Ground-state conditions on ⟨ZZ⟩ for the transverse-field Ising ferromagnet on the square-kagome lattice with the diagonals of its squares, J = (−1, −1, −1), h = 2

Spins 1/2 with Pauli matrices X, Y, Z sit on the infinite square-kagome lattice with the diagonals of its squares. Its 2D cell has six sites (A1 to A4, B1, B2), and B2(−1,0) is B2 shifted by (−1,0) cells. Each cell's 14 bonds form three symmetry classes:
class 1, J₁ = −1: A1–B1, A1–B2(−1,0), A2–B1(0,−1), A2–B2, A3–B1(0,−1), A3–B2(−1,0), A4–B1, A4–B2 (making a connected net)
class 2, J₂ = −1: A1–A3, A1–A4, A2–A3, A2–A4 (making squares)
class 3, J₃ = −1: A1–A2, A3–A4 (diagonals, making dimers)
H = Σ J ZᵢZⱼ − h Σ Xᵢ counts each bond once, with h = 2. Bound z₁, the mean of ⟨ZZ⟩ over the class-1 bonds, from both sides, for every periodic state that has the least energy per site, e.

Bounds and ranges are rounded outwards (lower ends down, upper ends up). Widths and percentages come from the printed numbers.

Let z₁, z₂, z₃ be the means of ⟨ZZ⟩ over each class and x(A), x(B) those of ⟨X⟩ over each letter's sites. Then e = −(4/3)z₁ − (2/3)z₂ − (1/3)z₃ − (4/3)x(A) − (2/3)x(B). A ground state is stationary, ⟨[H, O]⟩ = 0 for any local O. It is also stable, ⟨P†[H, P]⟩ ≥ 0, as no local operator P can lower its energy (Bratteli–Kishimoto–Robinson). Both conditions are linear in the state, so they survive averaging over symmetries.

Call A1 site 0 and its neighbours B1, B2(−1,0), A3, A4, A2 sites 1 to 5. Then
  [H, Z₀]/2i = 2Y₀
  [H, Y₀]/2i = −2Z₀ + X₀Z₁ + X₀Z₂ + X₀Z₃ + X₀Z₄ + X₀Z₅
For P = aZ₀ + ibY₀, stability reads a²(2x(A)) + 2ab(2) + b²(2x(A) + 2z₁ + 2z₂ + z₃) ≥ 0 for all real a and b. So x(A) > 0 and, since |⟨ZZ⟩| ≤ 1, the determinant gives 2x(A)² + 5x(A) ≥ 2. That alone proves x(A) ≥ 0.350.
Stationarity of Y₀Z₁, with equivalent strings merged, is
  x(A) + 2⟨Y₀Y₁⟩ − 2z₁ + ⟨X₀Z₁Z₂⟩ + ⟨X₀Z₁Z₃⟩ + ⟨X₀Z₁Z₄⟩ + ⟨X₀Z₁Z₅⟩ = 0.

Any state bounds e from above. These repeat a unit along the given cell vectors, perhaps with commuting or disjoint gates on top, so that interval arithmetic can evaluate them on the infinite lattice.
optimized unit | repeated by | e ≤
six unentangled spins | (1,0) (0,1) | −2.7654
six spins with 14 commuting gates exp(−iθSᶻSᶻ), one a bond, in local axes | (1,0) (0,1) | −2.7709
one 12-site cluster | (1,1) (1,−1) | −2.7698
two 12-site clusters joined by four 4-site gates | (2,0) (0,2) | −2.7712

The matrix ⟨P†Q⟩ over any list of operators is positive semidefinite in every state. A ground state averaged over symmetries keeps its energy, so entries can be equated under translations and 8 point operations, and many vanish or coincide by spin symmetries and time reversal. Optimizing over the remaining entries, or moments, is a semidefinite program, whose dual certificate is verified in interval arithmetic. Lists are centred on A1 and B1, with 1 included, and reach is the sum of an operator's sites' distances from the centre, in bonds. This positivity uses X, Y, Z to reach 2 (36+39); H's own bond strings to reach 3 (18+18); other Pauli strings on bonds to reach 2 (80+48); products of spins two steps apart to reach 2 (99+108). Stability uses X, Y, Z to reach 2 (36+39); bond strings to reach 1 (45+36). The equations come from those short products O of two listed operators whose commutator needs no new moment. Each row minimizes and maximizes z₁, and also e where no trial energy is assumed.
row | constraints | moments | equations | z₁ | width, of the possible 2 | e | seconds for z₁
1 | positivity, and e at most the unentangled state's | 1118 | 0 | 0.704 to 0.855 | 7.6% | ≥ −2.7776 | 2
2 | positivity, and e at most the best trial state's | 1118 | 0 | 0.728 to 0.837 | 5.5% | ≥ −2.7776 | 3
3 | positivity and stationarity, with no trial state | 1118 | 41 | −0.641 to 0.817 | 73% | −2.7768 to 2.2342 | 2
4 | row 3, and stability for P on one site | 1118 | 41 | 0.077 to 0.804 | 36% | −2.7768 to −2.0663 | 3
5 | row 3, and stability for sums of one-site operators | 1198 | 64 | 0.150 to 0.800 | 33% | −2.7768 to −2.1920 | 3
6 | row 5, with bond strings in those sums | 1428 | 140 | 0.277 to 0.795 | 26% | −2.7763 to −2.3874 | 5
7 | row 6 without stationarity | 1428 | 0 | 0.234 to 0.797 | 28% | −2.7772 to −2.3399 | 5
8 | row 6, and e at most the best trial state's | 1428 | 140 | 0.770 to 0.795 | 1.3% | ≥ −2.7763 | 5
9 | row 8 with longer lists | 3410 | 195 | 0.780 to 0.795 | 0.75% | ≥ −2.7737 | 49

Row 9 takes X, Y, Z to reach 3 (72+69); H's own bond strings to reach 4 (20+24); three-spin products to reach 2 (270+162) for positivity. The trial energy alone (row 2) leaves a window of 0.109, stability and stationarity alone (row 6) leave 0.518, and together (row 8) they leave 0.025. With no wavefunction at all, the conditions prove e ≤ −2.3874, which is weaker than even the unentangled state.

The rows' certificates aren't printed. Row 9 gives the best lower bound on e, and a trial state the best upper one. So −2.7737 ≤ e ≤ −2.7712, which is 0.0058 to 0.0083 below the unentangled state's −2.7654. Quantum Monte Carlo on 864 sites at temperature 1/10 gives an uncertified −2.7716 ± 0.0007.
The result is 0.780 ≤ z₁ ≤ 0.795, from row 9. The unentangled state has 0.801, which is ruled out, and the best trial state has 0.794. Row 8 also bounds other symmetry-averaged means:
mean | proved range
z₂ | 0.805 to 0.827
z₃ | 0.803 to 0.827
x(A) | 0.419 to 0.446
ZZ on A1–B2 (2 steps apart) | 0.759 to 0.789
ZZ on A1–A3(0,1) (2 steps apart) | 0.787 to 0.822
ZZ on A1–B1(−1,0) (3 steps apart) | 0.740 to 0.792

At other fields, row 6 needs no trial state to give:
h | z₁ | e | width of e's range, relative to its lower end
0.5 | 0.021 to 0.988 | −2.3605 to −1.1964 | 49%
1 | 0.140 to 0.949 | −2.4422 to −1.5601 | 36%
1.5 | 0.234 to 0.885 | −2.5798 to −1.9676 | 24%
2.5 | 0.271 to 0.677 | −3.0364 to −2.8199 | 7.1%
3 | 0.236 to 0.528 | −3.3649 to −3.2651 | 3.0%
4 | 0.168 to 0.225 | −4.2039 to −4.1901 | 0.33%